Casimir bounds for spins 1 on a polyhedron of 3 triangles, 1 quadrilateral and 5 pentagons

All 12 sites have spin s = 1. H = Σ J Sᵢ·Sⱼ over 19 bonds:
J = 1 on the path 1–2–…–12, 1–3, 1–6, 2–12, 3–10, 4–10, 5–8, 7–12, 9–11
Bound E₀, the lowest of its 531,441 energies, by splitting H into solvable pieces.

Bounds are rounded outwards (lower ones down, upper ones up). Gaps, the slack and its shares come from the printed numbers.

If H is a sum of pieces, E₀ is at least the sum of their lowest eigenvalues. S(A) sums the spins on the sites A, so S(A)² = Σ s(s+1) + 2Σ Sᵢ·Sⱼ. Two such spins of sizes a and b, coupled to c (written a ⊗ b → c), have S(A)·S(B) = [c(c+1) − a(a+1) − b(b+1)]/2. Images are under (1 9)(2 11)(3 10)(6 8).

Minimizing each bond, E₀ ≥ −19×1×(1 + 1) = −38. That would need S₃·S(1,2,4,10) = −4×2 = −8, below its minimum −5.

A star is a site with some of its neighbours. A linear program shares the couplings among stars:
  0.5 S₃·S(1,2,4,10) ≥ −0.5×1×(4 + 1) = −2.5; likewise S₁₀·S(3,4,9,11)
  0.5 S₁·S(2,3,6) ≥ −0.5×1×(3 + 1) = −2; likewise S₉·S(8,10,11)
  0.5 S₂·S(1,3,12) ≥ −0.5×1×(3 + 1) = −2; likewise S₁₁·S(9,10,12)
  0.5 S₄·S(3,5,10) ≥ −0.5×1×(3 + 1) = −2
  0.5 S₅·S(4,6,8) ≥ −0.5×1×(3 + 1) = −2
  0.5 S₆·S(1,5,7) ≥ −0.5×1×(3 + 1) = −2; likewise S₈·S(5,7,9)
  0.5 S₇·S(6,8,12) ≥ −0.5×1×(3 + 1) = −2
  0.5 S₁₂·S(2,7,11) ≥ −0.5×1×(3 + 1) = −2
Pairs in several pieces get their full J: 2×0.5 = 1 on 1–2, 1–3, 1–6, 2–3, 2–12, 3–4, 3–10, 4–5, 5–6, 6–7, 7–12 (and pairs equivalent by symmetry). So E₀ ≥ −2×2.5 − 2×2 − 2×2 − 2 − 2 − 2×2 − 2 − 2 = −25. No weights do better: ⟨Sᵢ·Sⱼ⟩ = −1 on 1–2, 1–3, 2–12, 3–4, 3–10, 4–10, 5–6, 5–8, 6–7, 7–8, 9–10, 9–11, 11–12; −2 on 1–6, 2–3, 4–5, 7–12, 8–9, 10–11 obeys all such inequalities at this energy. But it makes S(1,2,3)² = 6 + 2×(−2×1 − 2) = −2, below its minimum 0.

Adding triangles:
  S₆·S(1,5,7) ≥ −1×(3 + 1) = −4; likewise S₈·S(5,7,9)
  S₁₂·S(2,7,11) ≥ −1×(3 + 1) = −4
  0.5 S(1,2,3)² ≥ 0; likewise S(9,10,11)²
  0.5 S(3,4,10)² ≥ 0
  S₄·S₅ ≥ −1×(1 + 1) = −2
Subtract the squares' s(s+1) terms, 4.5×2 = 9. So E₀ ≥ −2×4 − 4 − 2 − 9 = −23. Bicliques such as S(5,7)·S(6,8) gain nothing.

Any state's mean energy bounds E₀ from above. A collinear state with 2, 4, 6, 8, 11 down frustrates 1–3, 3–10, 7–12, 9–10 and gives −15×1 + 4×1 = −11. In a coupled state Sᵢ acts as gᵢS(A) (projection theorem), with g = 1 at first. Joining A to B adds the energy K times the product S(A)·S(B), where K = Σ J gᵢgⱼ over the bonds between them:
  Align S(1,10) to 2: g = 1/2.
  Align S(2,11) to 2: g = 1/2.
  Align S(3,9) to 2: g = 1/2.
  Align S(6,8) to 2: g = 1/2.
  S(2,11) with S₁₂, 2 ⊗ 1 → 1: product (2 − 6 − 2)/2 = −3, K = 2×1×(1/2) = 1, energy −3; g scales by (6 − 3)/2 = 3/2 and −1/2.
  S(1,10) with S(3,9), 2 ⊗ 2 → 2: product (6 − 6 − 6)/2 = −3, K = 3×1×(1/2)×(1/2) = 0.75, energy −2.25; g scales by 1/2 and 1/2.
  S(6,8) with S₇, 2 ⊗ 1 → 1: product (2 − 6 − 2)/2 = −3, K = 2×1×(1/2) = 1, energy −3; g scales by (6 − 3)/2 = 3/2 and −1/2.
  S(1,3,9,10) with S(2,11,12), 2 ⊗ 1 → 1: product (2 − 6 − 2)/2 = −3, K = 4×1×(1/4)×(3/4) = 0.75, energy −2.25; g scales by (6 − 3)/2 = 3/2 and −1/2.
  S₄ with S(6,7,8), 1 ⊗ 1 → 2: product (6 − 2 − 2)/2 = 1, K = 0, energy 0; g scales by 1/2 and 1/2.
  S(1,2,3,9,10,11,12) with S(4,6,7,8), 1 ⊗ 2 → 1: product (2 − 2 − 6)/2 = −3, K = 2×1×(3/8)×(3/8) + 2×1×(3/8)×(1/2) + 1×(−1/4)×(1/4) = 19/32, energy −57/32; g scales by (2 − 3)/2 = −1/2 and 3/2.
  S(1,2,3,4,6…12) with S₅, 1 ⊗ 1 → 0: product (0 − 2 − 2)/2 = −2, K = 1×(3/4) + 2×1×(9/16) = 1.875, energy −3.75.
So E₀ ≤ −2×3 − 2×2.25 − 57/32 − 3.75 = −513/32, with S = 0.

method | certified E₀ | relative gap to −17.534
19 bonds | ≥ −38.000 | 117%
+ 62 stars | ≥ −25.000 | 43%
+ 3 triangles | ≥ −23.000 | 31%
+ 1 biclique | ≥ −23.000 | 31%
+ mixtures of S(A)², S(B)², S(A)·S(B) on pairs, ≤ 6 connected sites, stars or bicliques (0.3 s) | ≥ −20.434 | 17%
SDP, ⟨O†O⟩ ≥ 0 for O linear in the spins (38 moments, <0.1 s) | ≥ −25.192 | 44%
SDP, O quadratic (1185 moments, 1 s) | ≥ −18.559 | 5.8%
collinear | ≤ −11.000 | 37%
coupled | ≤ −16.031 | 8.6%
matrix-product state (80 multiplets kept, S = 0, 2 s) | ≤ −17.534 | 0

Uncertified ⟨Sᵢ·Sⱼ⟩, averaged over images, in the matrix-product state (coupled state in brackets): −0.996 (−0.563) on 1–2, −0.067 (−0.750) on 1–3, −1.332 (−0.422) on 1–6, −0.952 (−0.563) on 2–3, −0.972 (−1.500) on 2–12, −0.629 (−0.563) on 3–4, −0.898 (−0.750) on 3–10, −1.299 (−1.500) on 4–5, −1.155 (−1.125) on 5–6, −1.021 (−1.500) on 6–7, −1.090 (0.188) on 7–12. The last split's slack, −17.534 + 23 = 5.466, divides among its pieces by how far their means in that state (from unrounded correlations) exceed their minima:
piece | mean | minimum | share with images
0.5 S(1,2,3)² | 0.99 | 0 | 36%
S₆·S(1,5,7) | −3.51 | −4 | 18%
S₁₂·S(2,7,11) | −3.03 | −4 | 18%
0.5 S(3,4,10)² | 0.85 | 0 | 16%
S₄·S₅ | −1.30 | −2 | 13%
Rounding makes the shares total 101%.